Seven pairs in 14 uncorrelated levels, with two bands

A grain has 14 twofold levels at ε₁, …, ε₁₄ = 0, 0.6, 1.8, 1.8, 4.2, 5.1, 6.7, 8.1, 8.2, 8.2, 9.1, 10.9, 11.9, 13. With b_i† creating a pair in level i and n_i = b_i†b_i = 0 or 1, H = Σ 2ε_i n_i − Σ G_ij b_i†b_j, where G_ij = 0.5 among odd levels, 0.25 among even ones and 0.1 between the two. Bound the lowest energy E of 14 electrons that are all paired (3,432 states).

Bounds are rounded outwards (lower ones down, upper ones up). Gaps come from the printed numbers.

The best single filling of seven levels gives E ≤ 40.4 − 2.75 = 37.65. Second-order perturbation theory lowers that by 0.5²/3 + 0.5²/4.8 + 0.5²/8 + 0.5²/9.8 + … (49 terms) ≈ 0.405, to 37.245, which the bounds below show to be over E. ⟨H⟩ is linear in the positive matrix P_ij = ⟨b_i†b_j⟩ of trace 7, and a single pair's energies are ≥ −0.73, 0.90, 3.03, 3.38, …, so E ≥ 7·(−0.73) = −5.11. Yang's cap of 7·8/14 = 4 on P's eigenvalues gives E ≥ 4·(−0.73) + 3·0.90 ≥ −0.22.

Projected BCS gives E ≤ 37.1512 and diagonalization gives E ≤ 37.0913, a gain of 0.5587 on the single filling, and gaps are shares of that. Minimizing ⟨H⟩ under more and more conditions that every state obeys (⪰ 0 marks a Gram matrix) gives lower bounds:
(1) P ⪰ 0, ⟨n_i⟩ ≤ 1 and Σ⟨n_i⟩ = 7 (105 moments, 30 ms): E ≥ 24.5875, gap 2238%. This optimum has |P(1,2)| = 1.00, above √((1 − ⟨n₁⟩)(1 − ⟨n₂⟩)) = √((1 − 1.00)(1 − 1.00)), which (2) forbids.
(2) Holes, ⟨b_i b_j†⟩ ⪰ 0 (105 moments, 30 ms): E ≥ 37.0721, gap 3.4%.
(3) Positive density matrices for all 91 sets of two levels (196 moments, 0.2 s): E ≥ 37.0721, no gain to these digits.
(4) ⟨n_i n_j⟩ ⪰ 0 and Σ_j ⟨n_i n_j⟩ = 7⟨n_i⟩ (196 moments, 0.3 s): E ≥ 37.0721, no gain to these digits. This optimum violates (5), with the eigenvalue −0.0021 at k = 9.
(5) The 28 matrices ⟨m b_i†b_j + (1 − m) b_j b_i†⟩ ⪰ 0, with m = n_k or 1 − n_k and i, j ≠ k (196 moments, 0.3 s): E ≥ 37.0740, gap 3.1%.
(6) Both halves of (5) separately, with Σ_(k≠i,j) ⟨n_k b_i†b_j⟩ = 6 P_ij for i ≠ j (1,288 moments, 2 s): E ≥ 37.0832, gap 1.4%.
At (5), dropping (2) gives 37.0453, (3) gives 37.0721 and (4) gives 37.0740.

Some of the moments at some of these optima (uncertified), beside the trial states':
optimum | (1) | (2) | (4) | (6) | projected BCS | diagonalization
⟨n₁⟩ | 1.00 | 1.00 | 1.00 | 1.00 | 1.00 | 1.00
⟨n₄⟩ | 1.00 | 1.00 | 1.00 | 1.00 | 1.00 | 1.00
⟨n₅⟩ | 1.00 | 0.98 | 0.98 | 0.98 | 0.98 | 0.98
⟨n₆⟩ | 1.00 | 0.99 | 0.99 | 0.99 | 1.00 | 0.99
⟨n₇⟩ | 0.58 | 0.91 | 0.91 | 0.92 | 0.93 | 0.92
⟨n₈⟩ | 0.05 | 0.01 | 0.01 | 0.01 | 0.01 | 0.01
⟨n₉⟩ | 0.17 | 0.07 | 0.07 | 0.06 | 0.05 | 0.06
⟨n₁₀⟩ | 0.04 | 0.01 | 0.01 | 0.01 | 0.01 | 0.01
⟨n₁₁⟩ | 0.10 | 0.03 | 0.03 | 0.03 | 0.03 | 0.03
⟨n₁₄⟩ | 0.01 | 0.001 | 0.001 | 0.001 | 0.0007 | 0.001
P(7,1) | 0.76 | 0.02 | 0.02 | 0.02 | 0.02 | 0.02
P(7,6) | 0.76 | 0.02 | 0.02 | 0.02 | 0.02 | 0.02
P(7,8) | 0.16 | 0.06 | 0.06 | 0.07 | 0.07 | 0.06
P(7,9) | 0.31 | 0.22 | 0.22 | 0.21 | 0.18 | 0.20
P(7,14) | 0.06 | 0.02 | 0.02 | 0.02 | 0.02 | 0.02
P's top eigenvalue | 7.00 | 1.14 | 1.14 | 1.13 | 1.12 | 1.12

In all, E is 37.0832 to 37.0913, with the lower bound from step (6), whose own certificate isn't printed. Other sectors are bounded by separate runs of step (6) and of the trial states. A single electron added to level 8 blocks it and brings ε = 8.1, for an energy of 45.2275 to 45.2339, while 7 pairs have 37.0832 to 37.0913 and 8 have 52.5634 to 52.5966. The first minus the mean of the other two, an odd–even difference, is 0.3835 to 0.4106, so an unpaired electron in this level costs energy.